Bounds on the spin states of two spin-3/2 ions joined by a ligand at 95°

The cluster has eight orbitals and 10 electrons, with model parameters in eV:
- ions A and B: orbitals d₁, d₂ and d₃ at ε = −5.6; U = 4, J = 0.6
- ligand L: orbitals x and y at ε = −8; U = 4, J = 0.8
Each atom has Σ εᵢnᵢ + U Σ nᵢ↑nᵢ↓, plus Kanamori's (U − 5J/2)nᵢnⱼ − 2J Sᵢ·Sⱼ + J(c†ᵢ↑c†ᵢ↓cⱼ↓cⱼ↑ + h.c.) for each pair of its orbitals. The hopping −t Σσ (c†ᵢσ cⱼσ + h.c.) has t = 1.11 for A(d₁)–L(x); t = −1.11 for B(d₁)–L(x); t = 1.01 for A(d₁)–L(y) and B(d₁)–L(y).

E(S) is this finite model's lowest energy with total spin S, measured from −36.4 eV, the rounded minimum without hopping. Which spin is lowest, and how much of the Hilbert space does a proof need?

Bounds are rounded outwards (lower ones down, upper ones up, after a tiny safety margin that can shift even round values). Differences and percentages come from the printed numbers, and those marked ≤ are rounded up.

Write n(s) for an atom with n electrons and spin s. The atomic multiplets used below are
- A and B: 2(1) at −9; 2(0) at −7.8; 3(3/2) at −10.2; 3(1/2) at −8.4; 4(1) at −6.2; 4(0) at −5
- L: 2(1) at −14.4; 2(0) at −12.8 and −11.2; 3(1/2) at −16; 4(0) at −16

Sort the states of spin S into classes by the multiplet on each atom, merging classes that differ by a symmetry of the bond pattern. If a state's parts have lengths xₖ, then ⟨H⟩ ≥ Σ fₖxₖ² − 2Σ τₖₗxₖxₗ, where fₖ is class k's atomic energy and τₖₗ, for l < k, is the norm of the hopping between two classes. So this comparison matrix's lowest eigenvalue bounds E(S) from below. H also conserves the parity of the electron count in each of {A(d₁), L(x), L(y), B(d₁)}, A(d₂), A(d₃), B(d₂) and B(d₃), so each parity sector can have its own matrix, and E(S) is at least the least of their bounds. Numerically a lowest state lies in (even, odd, odd, odd, odd) for S = 0 and 3. There the matrix has 13 classes for S = 0 and three classes for S = 3.

class | A L B | f | τ to earlier rows, S = 0 | τ to earlier rows, S = 3 | x² at the bound, S = 3 | true weight
1 | 3(3/2) 4(0) 3(3/2) | 0 | – | – | 0.816 | 0.816
2 | 3(1/2) 4(0) 3(1/2) | 3.6 | – | no such state | – | –
3 | 4(1) 3(1/2) 3(3/2) | 4 | 2.12 to 1 | 2.12 to 1 | 0.177 | 0.177
4 | 4(1) 4(0) 2(1) | 5.2 | 1.73 to 3 | no such state | – | –
5 | 4(1) 3(1/2) 3(1/2) | 5.8 | 2.12 to 2, 1.23 to 4 | no such state | – | –
6 | 4(0) 3(1/2) 3(1/2) | 7 | 2.12 to 2 | no such state | – | –
7 | 4(0) 4(0) 2(0) | 7.6 | 2.12 to 6 | no such state | – | –
8 | 4(1) 2(1) 4(1) | 9.6 | 1.23 to 3, 1.73 to 5 | 2.12 to 3 | 0.007 | 0.007
9 | 4(1) 2(1) 4(0) | 10.8 | 1.50 to 5, 1.50 to 6 | no such state | – | –
10 | 4(1) 2(0) 4(1) | 11.2 | 1.73 to 3, 1.23 to 5 | no such state | – | –
11 | 4(1) 2(0) 4(1) | 12.8 | 1.73 to 3, 1.23 to 5 | no such state | – | –
12 | 4(0) 2(0) 4(0) | 13.6 | 2.12 to 6 | no such state | – | –
13 | 4(0) 2(0) 4(0) | 15.2 | 2.12 to 6 | no such state | – | –

With their entries unrounded, the matrices' lowest eigenvalues are at least −1.14761 and −0.98739. Next, keep all states below a cut in f. Alone they give an upper bound. Keeping their coupling to the rest, whose own block is replaced by floors from its comparison matrix, gives a lower bound. For S = 3 the cuts keep 1, 1, 13, 22 and 28 of 28 states. The last row is a verified diagonalization, and the others took 23 s in all.

method | E(0) | E(1) | E(2) | E(3)
classes by charge alone | ≥ −2.1102 | ≥ −2.1103 | ≥ −1.6852 | ≥ −1.0193
classes by multiplet | ≥ −1.2708 | ≥ −2.3694 | ≥ −1.9444 | ≥ −1.0193
classes by multiplet and parity | ≥ −1.1477 | ≥ −1.5822 | ≥ −1.4990 | ≥ −0.9874
cut at 1 eV | [−1.148, 0.001] | [−1.583, 0.001] | [−1.499, 0.001] | [−0.988, 0.001]
cut at 3 eV | [−1.148, 0.001] | [−1.583, 0.001] | [−1.499, 0.001] | [−0.988, 0.001]
cut at 6 eV | [−1.114, −0.917] | [−1.130, −0.916] | [−0.9844, −0.9166] | [−0.9868, −0.9162]
cut at 10 eV | [−0.9820, −0.9408] | [−0.9828, −0.9488] | [−0.9844, −0.9644] | [−0.9868, −0.9867]
cut at 16 eV | [−0.9820, −0.9819] | [−0.9828, −0.9827] | [−0.9844, −0.9843] | [−0.9868, −0.9867]
all states | [−0.98198, −0.98197] | [−0.98278, −0.98277] | [−0.98439, −0.98438] | [−0.98678, −0.98677]

For S = 3 the multiplet bound in the sector shown misses the last row's upper end by 0.00062 eV, or 0.063% of |E(3)|, which measures the gain from hopping. Making the true state's couplings between classes all negative changes nothing, so the slack comes from its parts not attaining the norms and floors. Finer classes needn't help: for S = 1 and 2, splitting the charge classes by multiplet lowers the bound. The ground state is a septet, and the quintet is 2.38 to 2.40 meV higher. Given its upper bound, the rows down to the cut at 10 eV already exclude the other spins shown. Comparing the bounds by multiplet and parity with each other would wrongly favour S = 1. Successive intervals from S = 0 are in the ratio 1 : 2.01 : 2.99, where a Heisenberg coupling gives 1 : 2 : 3 and pure double exchange gives equal ones.

With every hopping scaled, the bound by multiplet and parity and a numerical eigenvector give these brackets.

factor | E(0) | E(1) | E(2) | E(3) | width/|E(3)|
0.25 | [−0.07050, −0.06963] | [−0.0721, −0.0696] | [−0.0722, −0.0696] | [−0.06968, −0.06967] | ≤0.02%
0.5 | [−0.284, −0.270] | [−0.310, −0.270] | [−0.311, −0.270] | [−0.27091, −0.27084] | 0.026%
1.5 | [−2.610, −1.968] | [−4.683, −1.971] | [−3.487, −1.975] | [−1.9838, −1.9819] | 0.096%
2 | [−5.249, −3.118] | [−8.481, −3.122] | [−5.807, −3.129] | [−3.1443, −3.1407] | 0.11%